Moment hierarchy for a compass–Γ-type model on a 4/9-depleted body-centred cubic lattice, K = (−1, −1), Γ = 0.2

Spins 1/2 with Pauli matrices σ = (X, Y, Z) sit on an infinite body-centred cubic lattice with 4/9 of its sites removed. Its 3D cell has five sites (A, B1 to B4), and B2(−1,0,0) is B2 shifted by (−1,0,0) cells. Each cell's twelve bonds form two symmetry classes:
class 1, K₁ = −1: x-bonds B1–B2, B1–B2(−1,0,0), B3–B4, B3–B4(−1,0,0) (making chains)
class 2, K₂ = −1: y-bonds A–B1, A–B1(1,0,0), A–B2(0,−1,0), A–B2(−1,−1,0); z-bonds A–B3, A–B3(−1,0,0), A–B4(0,0,−1), A–B4(−1,0,−1) (making one-dimensional strands)
H = Σ K σᵞᵢσᵞⱼ + Γ Σ (σᵅᵢσᵝⱼ + σᵝᵢσᵅⱼ) counts each bond once, with Γ = 0.2. Here γ is the bond's own axis, and α and β are the other two. Bound the ground-state energy per site, e.

Bounds and proved ranges are rounded outwards (lower ends down, upper ends up). Gaps and percentages come from the printed numbers.

Let k₁, k₂ be the means of ⟨σᵞσᵞ⟩ over each class and g₁, g₂ those of ⟨σᵅσᵝ + σᵝσᵅ⟩ over each class. Then e = −0.8 k₁ − 1.6 k₂ + 0.16 g₁ + 0.32 g₂. A symmetry that permutes the bonds' axes permutes X, Y and Z with them, by a rotation that includes time reversal if the permutation is odd. One bond is diagonal in Bell states, with levels 1, 1, −1.4, −0.6. Term by term, e ≥ −(12/5) × 1.4 = −3.3600.

Any state bounds e from above. These repeat a unit along the given cell vectors, perhaps with commuting or disjoint gates on top, so that interval arithmetic can evaluate them on the infinite lattice.
optimized unit | repeated by | e ≤
ten unentangled spins | (2,0,0) (1,0,−1) (0,1,0) | −1.3825
five spins with 12 commuting gates exp(−iθSᶻSᶻ), one a bond, in local axes | (1,0,0) (0,1,0) (0,0,1) | −1.5330
one 15-site cluster | (2,1,0) (1,0,1) (1,−1,0) | −1.4913
one 15-site cluster joined by two 4-site and two 3-site gates | (2,1,0) (1,0,1) (1,−1,0) | −1.5377

The matrix ⟨P†Q⟩ over any list of operators is positive semidefinite in every state. A ground state averaged over symmetries keeps its energy, so entries can be equated under translations and 16 point operations, and many vanish or coincide by spin symmetries and time reversal. Optimizing over the remaining entries, or moments, is a semidefinite program, whose dual certificate is verified in interval arithmetic. Lists are centred on A and B1, with 1 included, and reach is the sum of an operator's sites' distances from the centre, in bonds. For example, with A, B1, B3, B1(1,0,0) as sites 0 to 3, the matrix's real part includes
P \ Q | X₀ | Y₂ | Z₁ | iZ₀Y₁ | iZ₀Y₃
X₀ | 1 | ⟨X₀Y₂⟩ | ⟨X₀Y₂⟩ | k₂ | k₂
Y₂ | ⟨X₀Y₂⟩ | 1 | ⟨Z₁Y₂⟩ | 0 | 0
Z₁ | ⟨X₀Y₂⟩ | ⟨Z₁Y₂⟩ | 1 | ⟨Z₀X₁⟩ | 0
iZ₀Y₁ | k₂ | 0 | ⟨Z₀X₁⟩ | 1 | ⟨Y₁Y₃⟩
iZ₀Y₃ | k₂ | 0 | 0 | ⟨Y₁Y₃⟩ | 1

rung | operators added (how many at each centre) | moments | e ≥ | relative gap to −1.5377 | uncertified k₁, k₂, g₁, g₂ | seconds
1 | X, Y, Z to reach 1 (27+15); H's own bond strings to reach 1 (24+12) | 67 | −1.7972 | 17% | 0.70, 0.54, −0.81, −0.75 | <0.1
2 | X, Y, Z to reach 2 (69+57); H's own bond strings to reach 3 (96+72) | 719 | −1.7957 | 17% | 0.70, 0.54, −0.82, −0.76 | 1
3 | other Pauli strings on bonds to reach 1 (48+24) | 1340 | −1.6881 | 9.8% | 0.65, 0.53, −0.58, −0.69 | 2
4 | X, Y, Z to reach 4 (351+261) | 2502 | −1.6448 | 7.0% | 0.64, 0.52, −0.51, −0.67 | 29

Starting from rung 3's −1.6881, each group of operators is either dropped or extended by one shell:
operators | e ≥ if dropped | next reach (how many) | moments | e ≥ if extended
X, Y, Z | −1.7957 | 3 (141+141) | 1783 | −1.6579
H's own bond strings | −1.6881 | not run | – | –
other Pauli strings on bonds | −1.7957 | not run | – | –

Rung 4 raises the −3.3600 found by hand to −1.6448, with a separate certificate that isn't printed. So −1.6448 ≤ e ≤ −1.5377, which is 0.1552 to 0.2623 below the unentangled state's −1.3825. Diagonalizing 10 sites with periods (2,0,0) (1,0,−1) (0,1,0) gives an uncertified −1.6356. Minimizing and maximizing a mean under rung 3 and e ≤ −1.5377 bounds it too.
symmetry-averaged mean | rung 4, uncertified | best trial state | proved range
k₁ | 0.641 | 0.599 | 0.309 to 0.887
k₂ | 0.522 | 0.499 | 0.311 to 0.658
g₁ | −0.512 | −0.419 | not run
g₂ | −0.669 | −0.603 | −0.909 to −0.060

At other values of Γ, rung 3 and a state with commuting gates, its repeating unit and angles chosen afresh for each row, give these bounds, beside the rung's uncertified means:
Γ | e ≥ | e ≤ | relative gap | k₁ | k₂ | g₁ | g₂
−0.4 | −2.0388 | −1.8228 | 12% | 0.62 | 0.49 | 0.86 | 0.76
−0.2 | −1.6881 | −1.5332 | 10% | 0.65 | 0.53 | 0.58 | 0.69
0 | −1.4541 | −1.3154 | 11% | 0.67 | 0.57 | 0.00 | 0.00
0.4 | −2.0388 | −1.8228 | 12% | 0.62 | 0.49 | −0.86 | −0.76
0.6 | −2.4400 | −2.1624 | 13% | 0.59 | 0.45 | −1.01 | −0.80
1 | −3.3025 | −2.9038 | 14% | 0.54 | 0.42 | −1.09 | −0.83